Barta and Temple with polynomials for a Coulomb-plus-linear potential in a ball

(a) A particle in the unit ball, with ψ = 0 on the boundary, has H = −∇² + V with V = 1/r + 20r (ħ²/2m = 1). E₀ is its lowest energy with angular momentum ℓ = 1. Enclose E₀.
(b) As in (a), with V = 4/r + 20r.

Bounds are rounded outwards (lower ones down, upper ones up), the second level without V is rounded down, and energy variances are rounded up. Gaps and percentages come from the rounded numbers as printed.

(a) Writing ψ = rYf(r), with Y a spherical harmonic, makes f a radial function in 5 dimensions, with ∇²f = f″ + 4f′/r and weight r⁴.

If f > 0 inside, Barta's inequality gives E₀ ≥ inf U, where U = Hf/f.

For f = (1 − r)(1 − 2r/3) = 1 − 5r/3 + 2r²/3, Hf = 23/(3r) − 25/3 + 62r/3 − 100r²/3 + 40r³/3, and
  r(3 − 2r)(U − 191/6) = 23 − 195r/2 + 371r²/3 − 40r³ = (r − 1/2)²(493/8 − 40r) + (529/24)(r − 27/46)² ≥ 0
so E₀ ≥ 191/6 > 31.833.

Without V the second level of this sector is j² > 59, with j the second zero of the Bessel function of order 3/2. As
  r(V − 44/5) = 1 − 44r/5 + 20r² = 20(r − 11/50)² + 4/125 ≥ 0
H's second level is E₁ ≥ 59 + 44/5 > 67 = ρ. If E₁ ≥ ρ, then (H − E₀)(H − ρ) ≥ 0, so a state of mean energy η < ρ and variance σ² gives Temple's bounds η − σ²/(ρ − η) ≤ E₀ ≤ η.

For f = 1 − r − r²/2 + r³/2, (H − 34)f = 5/r − 30 + 89r/2 − 5r²/2 − 27r³ + 10r⁴. Averaging over the normalized measure, ⟨rⁿ⟩ = 5/(n + 5). Then
  ‖f‖² = ⟨1 − 2r + 2r³ − 3r⁴/4 − r⁵/2 + r⁶/4⟩ = 1 − 5/3 + 5/4 − 5/12 − 1/4 + 5/44 = 1/33
  (f, (H − 34)f) = ⟨5/r − 35 + 72r − 59r²/2 − 247r³/4 + 121r⁴/2 + 9r⁵/4 − 37r⁶/2 + 5r⁷⟩ = 25/4 − 35 + 60 − 295/14 − 1235/32 + 605/18 + 9/8 − 185/22 + 25/12 = −107/22176
  ‖(H − 34)f‖² = ⟨25/r² − 300/r + 1345 − 2695r + 7441r²/4 + 2995r³/2 − 11987r⁴/4 + 1025r⁵ + 679r⁶ − 540r⁷ + 100r⁸⟩ = 125/3 − 375 + 1345 − 13475/6 + 5315/4 + 14975/16 − 59935/36 + 1025/2 + 3395/11 − 225 + 500/13 = 5305/20592
so η = 34 + (−107/22176)/(1/33) = 22741/672 and σ² = (5305/20592)/(1/33) − (107/672)² < 8.48. Thus E₀ ≥ 22741/672 − 8.48/(67 − 22741/672) > 33.585.

So 33.585 ≤ E₀ ≤ 33.841, a gap of 1.3% of the kinetic energy (20.4). Numerically (uncertified) E₀ ≈ 33.7137. On the same scale the lower bounds 31.833 and 33.585 miss it by 9.2% and 0.63%, and the upper by 0.62%.

(b) For f = (1 − r)(1 − 2r/3) = 1 − 5r/3 + 2r²/3, Hf = 32/(3r) − 40/3 + 68r/3 − 100r²/3 + 40r³/3, and
  r(3 − 2r)(U − 223/6) = 32 − 239r/2 + 403r²/3 − 40r³ = (r − 3/5)²(1397/24 − 40r) + (225/8)(r − 47/75)² ≥ 0
so E₀ ≥ 223/6 > 37.166.

As
  r(V − 160/9) = 4 − 160r/9 + 20r² = 20(r − 4/9)² + 4/81 ≥ 0
H's second level is E₁ ≥ 59 + 160/9 > 76 = ρ.

For f = 1 − r − r²/2 + r³/2, (H − 39)f = 8/r − 38 + 48r + 3r²/2 − 59r³/2 + 10r⁴. Averaging over the normalized measure, ⟨rⁿ⟩ = 5/(n + 5). Then
  ‖f‖² = ⟨1 − 2r + 2r³ − 3r⁴/4 − r⁵/2 + r⁶/4⟩ = 1 − 5/3 + 5/4 − 5/12 − 1/4 + 5/44 = 1/33
  (f, (H − 39)f) = ⟨8/r − 46 + 82r − 47r²/2 − 74r³ + 251r⁴/4 + 11r⁵/2 − 79r⁶/4 + 5r⁷⟩ = 10 − 46 + 205/3 − 235/14 − 185/4 + 1255/36 + 11/4 − 395/44 + 25/12 = 41/2772
  ‖(H − 39)f‖² = ⟨64/r² − 608/r + 2212 − 3624r + 1718r² + 2546r³ − 14359r⁴/4 + 1743r⁵/2 + 3601r⁶/4 − 590r⁷ + 100r⁸⟩ = 320/3 − 760 + 2212 − 3020 + 8590/7 + 6365/4 − 71795/36 + 1743/4 + 18005/44 − 1475/6 + 500/13 = 6067/18018
so η = 39 + (41/2772)/(1/33) = 3317/84 and σ² = (6067/18018)/(1/33) − (41/84)² < 10.9. Thus E₀ ≥ 3317/84 − 10.9/(76 − 3317/84) > 39.189.

So 39.189 ≤ E₀ ≤ 39.489, a gap of 1.5% of the kinetic energy (20.2). Numerically (uncertified) E₀ ≈ 39.4022. On the same scale the lower bounds 37.166 and 39.189 miss it by 11% and 1.1%, and the upper by 0.43%.